Closed-form bounds for 2-phenylbutadiene in the Hubbard model

The molecule is C₁₀H₁₀, with the SMILES C=CC(=C)c1ccccc1. Its 10 carbons, numbered in that order, have one π orbital each, and the 10 bonds are 1–2–3–4, 5–6–7–8–9–10, 3–5 and 5–10. The Hamiltonian is H = −t Σ hᵢⱼ + U Σ nᵢ↑nᵢ↓, where hᵢⱼ = Σσ (c†ᵢσ cⱼσ + h.c.) hops along a bond. Here t = 1 and U = 2.4, so energies are in units of t.

We bracket E₀, the lowest energy of this finite lattice model with 10 π electrons, from the bond graph and its spectrum. Working figures are rounded, while bounds come from interval arithmetic.

Bounds are rounded outwards (lower ones down, upper ones up), and working figures to the nearest. Gaps and percentages come from the printed bounds, and a percentage after “at least” is rounded down.

The graph is bipartite, with the five atoms 1, 3, 6, 8 and 10 on one sublattice and five on the other, so by Lieb's theorem the ground state has spin 0. Its adjacency matrix A has no zero eigenvalues, and the eigenvalues are ±x, where y = x² solves y⁵ − 10y⁴ + 33y³ − 44y² + 24y − 4 = 0. So x = 2.2143, 1.6751, 1 (twice) and 0.5392. Dropping the repulsion gives E₀ ≥ −2Σx ≥ −12.858.

Langer and Mattis's bound splits H − 6 by spin, into two copies of Tσ + 0.6Σsᵢ(nᵢσ − ½), where Tσ is one spin's hopping and sᵢ = 2nᵢ,−σ − 1 = ±1 is conserved. With s the diagonal matrix of those signs, each is at least −½tr√(A² + 0.36 − 0.6(As + sA)). Changing sign on one sublattice reverses only the last term, so by concavity it can be dropped:
E₀ ≥ 6 − tr√(A² + 0.36) ≈ 6 − 2(2.2942 + 1.7793 + 2×1.1662 + 0.8067) = −8.4252, and the certified bound is E₀ ≥ −8.426.

Counting closed walks avoids the eigenvalues. From tr A² = 20, Jensen's inequality gives E₀ ≥ 6 − 10√(2 + 0.36) ≥ −9.363. The graph has 10 bonds, 12 two-bond paths, 14 three-bond paths, two three-armed stars and one 6-cycle, so tr A⁴ = 2×10 + 4×12 = 68 and tr A⁶ = 2×10 + 12×12 + 6×14 + 12×2 + 12×1 = 284. The Gauss rule with these moments of y = x² has nodes at the roots of 35y² − 185y + 132, 0.8503 and 4.4354, with weights 6.7931 and 3.2069. It can only overestimate √(y + 0.36), whose fourth derivative is negative, so E₀ ≥ −8.496, which recovers 93% of the 0.937 that Jensen lost.

For upper bounds, let the two spins fill the negative levels of −A with opposite staggered potentials ±Δ. At Δ = 0.5, with ω = √(x² + Δ²), each eigenvalue ±x contributes −x²/ω to the hopping energy and Δ/ω to the total staggered moment.

x | eigenvalues | ω | x²/ω | Δ/ω
2.2143 | 2 | 2.2700 | 2.1600 | 0.2203
1.6751 | 2 | 1.7481 | 1.6051 | 0.2860
1.0000 | 4 | 1.1180 | 0.8945 | 0.4472
0.5392 | 2 | 0.7353 | 0.3954 | 0.6800

The hopping energy is −11.8990, and the moment per atom is m = 0.41614. Each atom's double occupancy is (1 − mᵢ²)/4, and uneven moments only lower the total, so this spin-density wave's repulsion is at most 6(1 − m²) ≈ 4.9610, and E₀ ≤ −6.937. A self-consistent unrestricted determinant reaches −6.997, with |n↑ − n↓| = 0.68 (4), 0.64 (1), 0.46 (2), 0.39 (3), 0.31 (6, 10), 0.30 (8), 0.28 (7, 9) and 0.25 (5) on the atoms in brackets.

The free determinant Φ can also be mixed with Σ(nᵢ↑ − ½)(nᵢ↓ − ½)Φ. Φ's bond orders pᵢⱼ = (sign A)ᵢⱼ are 0.906 (1–2), 0.414 (2–3), 0.829 (3–4), 0.371 (3–5), 0.618 (5–6), 0.677 (6–7) and 0.660 (7–8) up to symmetry. Before rounding, they have Σp⁴ = 2.352 over all pairs and Σp³ = 3.102 over bonds. By Wick's theorem the new state has norm² v = (10 + 2×2.352)/16 = 0.919, and lies (12.857 + 2×3.102)/(4v) = 5.185 above Φ. This two-state mixture has about −6.857 + 2.5925 − √(2.5925² + 5.76v), and gives E₀ ≤ −7.730.

With the two-state mixture, −8.426 ≤ E₀ ≤ −7.730, a gap of 9.0% of that state's binding energy from separate atoms. A Lanczos vector over 63,504 determinants reaches −7.980, so at least 35% of that gap is on the upper side. Redoing the closed-form constructions at other U, with Δ retuned (to 0, the free determinant, for U ≤ 2), gives:

U | E₀ ≥ | ≤ spin-density wave | ≤ two-state mixture | gap to the best of these
0.5 | −11.684 | −11.607 | −11.651 | 0.28%
1 | −10.656 | −10.357 | −10.528 | 1.2%
2 | −8.980 | −7.857 | −8.489 | 5.8%
4 | −6.691 | −4.623 | −4.893 | 37%
8 | −4.273 | −2.447 | 1.640 | 75%
16 | −2.382 | −1.243 | 14.180 | 92%